Weighted clusters for the spin-1 Heisenberg model on a bond-depleted body-centred cubic lattice, J = (1, 1, 1, 1)

Spins 1 sit on an infinite body-centred cubic lattice with 2/5 of its bonds removed. Its 3D cell has five sites (A1, A2, B1, B2, C), and A2(1,1,0) is A2 shifted by (1,1,0) cells. Each cell's twelve bonds form four symmetry classes:
class 1, J₁ = 1: A1–A2, A1–A2(1,1,0) (making chains)
class 2, J₂ = 1: B1–C, B1–C(−1,−1,0), B2–C(0,0,−1), B2–C(−1,−1,−1) (making one-dimensional strands)
class 3, J₃ = 1: A1–A2(1,0,0), A1–A2(0,1,0) (making chains)
class 4, J₄ = 1: A1–B1, A1–B1(−1,1,0), A2–B2, A2–B2(−1,1,0) (making chains)
H = Σ J Sᵢ·Sⱼ counts each bond once, with ħ = 1. Bound the ground-state energy per site, e.

Bounds are rounded outwards (lower ones down, upper ones up). Unless stated otherwise, gaps and percentages come from the printed numbers.

Let c₁, c₂, c₃, c₄ be the means of ⟨S·S⟩ over each class. Then e = 0.4 c₁ + 0.8 c₂ + 0.4 c₃ + 0.8 c₄. Adding angular momenta shows 4c₂ ≥ −5 on a four-arm star (C, B1, B2(0,0,1), B1(1,1,0), B2(1,1,1)), 2c₂ + 2c₄ ≥ −5 on a four-arm star (B1, A1, C, A1(1,−1,0), C(−1,−1,0)) and 2c₁ + 2c₃ + 2c₄ ≥ −7 on a six-arm star (A1, A2, B1, A2(1,0,0), A2(0,1,0), A2(1,1,0), B1(−1,1,0)). Multiplying by 0.1, 0.2 and 0.2 and summing gives e ≥ −2.9000.

Any state bounds e from above. These repeat a unit along the given cell vectors, perhaps with commuting or disjoint gates on top, so that interval arithmetic can evaluate them on the infinite lattice.
optimized unit | repeated by | e ≤
ten unentangled spins | (1,1,−2) (1,0,0) (0,1,0) | −2.4 + 10⁻⁶
ten spins with 24 commuting gates exp(−iθSᶻSᶻ), one a bond, in local axes | (1,1,−2) (1,0,0) (0,1,0) | −2.6368
one 10-site cluster | (1,1,−2) (1,0,0) (0,1,0) | −2.5093
one 10-site cluster joined by two 3-site and two 2-site gates | (1,1,−2) (1,0,0) (0,1,0) | −2.5823

For Anderson's cluster bound, spread one cell's total couplings, 2 for c₁, 4 for c₂, 2 for c₃ and 4 for c₄, over the matching terms in a cluster, to make an operator W. Averaged over its symmetry copies, ⟨W⟩ = 5e in the ground state, so e ≥ λ/5 for its lowest eigenvalue λ. The weights can be tuned, and other terms added with weights that cancel over equivalent places, since neither changes that average. These are four of 20 clusters tried with tuned weights, each the best trade-off of bound and simplicity in its size range, except II, picked as a weaker contrast:
I, A1 with four of its six neighbours and three further sites: A1, A2(1,0,0), A2(0,1,0), B2(0,1,0), A2, A2(1,1,0), C(−1,0,−1), C(0,1,−1)
II, a hexagon with two of its 18 neighbours: A1, A2, B2, C(0,0,−1), B2(1,1,0), A2(1,1,0), A2(0,1,0), B1
III, a square with four of its 14 neighbours and one further site: A1, B1, A1(1,−1,0), A2(1,0,0), C, C(−1,−1,0), B2(0,0,1), A1(1,0,0), A1(0,−1,0)
IV, A1 with its six neighbours and three further sites: A1, A2(1,0,0), A2(0,1,0), B2(0,1,0), A2, A2(1,1,0), B1, B1(−1,1,0), C(−1,0,−1), C(0,1,−1)

The table has certified lower bounds on e, with the number of free weights in brackets. The gap is from a row's best bound to the best trial state's energy, relative to that energy's magnitude, 2.6368.
cluster | sites | bonds by class | equal weights | tuned weights | added pair terms | added four-site terms | gap | seconds
I | 8 | 2+2+2+2 | −2.9720 | none free | none free | none free | 13% | <0.1
II | 8 | 2+2+1+3 | −3.2238 | −3.2138 (1) | −3.1748 (4) | none free | 20% | 0.6
III | 9 | 2+4+2+2 | −3.0615 | −2.9703 (1) | −2.9703 (2) | not run | 13% | 1
IV | 10 | 2+2+2+4 | −2.9210 | −2.9125 (1) | −2.8773 (4) | not run | 9.1% | 9
On IV, tuned weights close 3.0% of the gap from −2.9210 and added pair terms 12%.

Number the sites of IV from 1 to 10. Each row's terms share its weight evenly.
for | terms | equal weight | mean in a ground state of that W | tuned weight
c₁ | 1–5, 1–6 | 2 | −1.173 | 2
c₂ | 4–9, 4–10 | 4 | −1.396 | 4
c₃ | 1–2, 1–3 | 2 | −1.137 | 2
c₄ | 1–7, 1–8 | 2 | −1.173 | 1.4
c₄ | 2–4, 3–4 | 2 | −1.027 | 2.6
Equal weights let c₄ be −1.173 on 1–7 but −1.027 on the equivalent 2–4. Tuning gives these two terms the weights 0.70 and 1.3, and both means become −1.102 in a mixture of the tuned W's lowest states. For total Sᶻ = 4, 5, 6, 7, 8, W's lowest levels are −14.5624, −14.5624, −14.5624, −9.3561, −3.3078, and no other sector goes below the least of them. With these rounded weights, interval Cholesky factorization proves W ≥ −14.5625, so e ≥ −2.9125.

That optimum still tells apart operators that the lattice makes equivalent. Added terms equalize the sets (a) and (b) in turn, each the best of up to four tried, using two of the three further free weights.
set | added terms | mean just before its turn | weight
(a) | S·S on 1–4 | 0.775 | −1.16
(a) | S·S on 2–7, 3–8 | 0.968 | 1.16
(b) | (S·S)² on 1–4 | 1.015 | 0.42
(b) | (S·S)² on 2–7, 3–8 | 1.003 | −0.42
The five earlier weights are now 2, 4, 2, 2.03, 1.97. With this rounding, W ≥ −14.3887, so e ≥ −2.8778, a gain of 0.0347. With unrounded weights, the two steps bring 97% and 3% of the gain. The table's −2.8773 comes from a separate certificate, with all four free weights tuned to seven decimals.

The best lower bound is the table's entry for IV with added pair terms, whose certificate isn't printed. So −2.8773 ≤ e ≤ −2.6368, which is 0.2368 to 0.4773 below the unentangled state's −2.4. Quantum Monte Carlo on 1280 sites at temperature 1/20 gives an uncertified −2.6961 ± 0.0004, 75% of the way from the lower bound to the upper.
uncertified mean | optimum of cluster IV | best trial state | difference × coefficient in e
c₁ | −1.1551 | −1.0735 | 0.0326
c₂ | −1.3558 | −1.1353 | 0.1764
c₃ | −1.1401 | −1.0735 | 0.0266
c₄ | −1.0932 | −1.0872 | 0.0048
The last column adds up to 0.2404, which differs from cluster IV's gap of 0.2405 owing to rounding.

Reusing cluster I, without added terms, at other values of J₂ gives these bounds, beside its uncertified means:
J₂ | e ≥ | c₁ | c₂ | c₃ | c₄
0.25 | −2.2984 | −1.27 | −0.89 | −1.16 | −1.43
0.5 | −2.4974 | −1.28 | −1.08 | −1.17 | −1.36
0.75 | −2.7259 | −1.28 | −1.19 | −1.18 | −1.28
1.25 | −3.2296 | −1.28 | −1.31 | −1.18 | −1.17
1.5 | −3.4953 | −1.28 | −1.34 | −1.19 | −1.12
2 | −4.0433 | −1.28 | −1.39 | −1.19 | −1.04
Used as a trial state at another J₂, the original ground state has energy e + (0.8 c₂)(J₂ − 1), which can't be below that row's bound. Since e ≤ −2.6368, J₂ = 2 gives c₂ ≥ (−4.0433 + 2.6368)/0.8 ≥ −1.759 and J₂ = 0.25 gives c₂ ≤ (−2.2984 + 2.6368)/(−0.6) ≤ −0.564.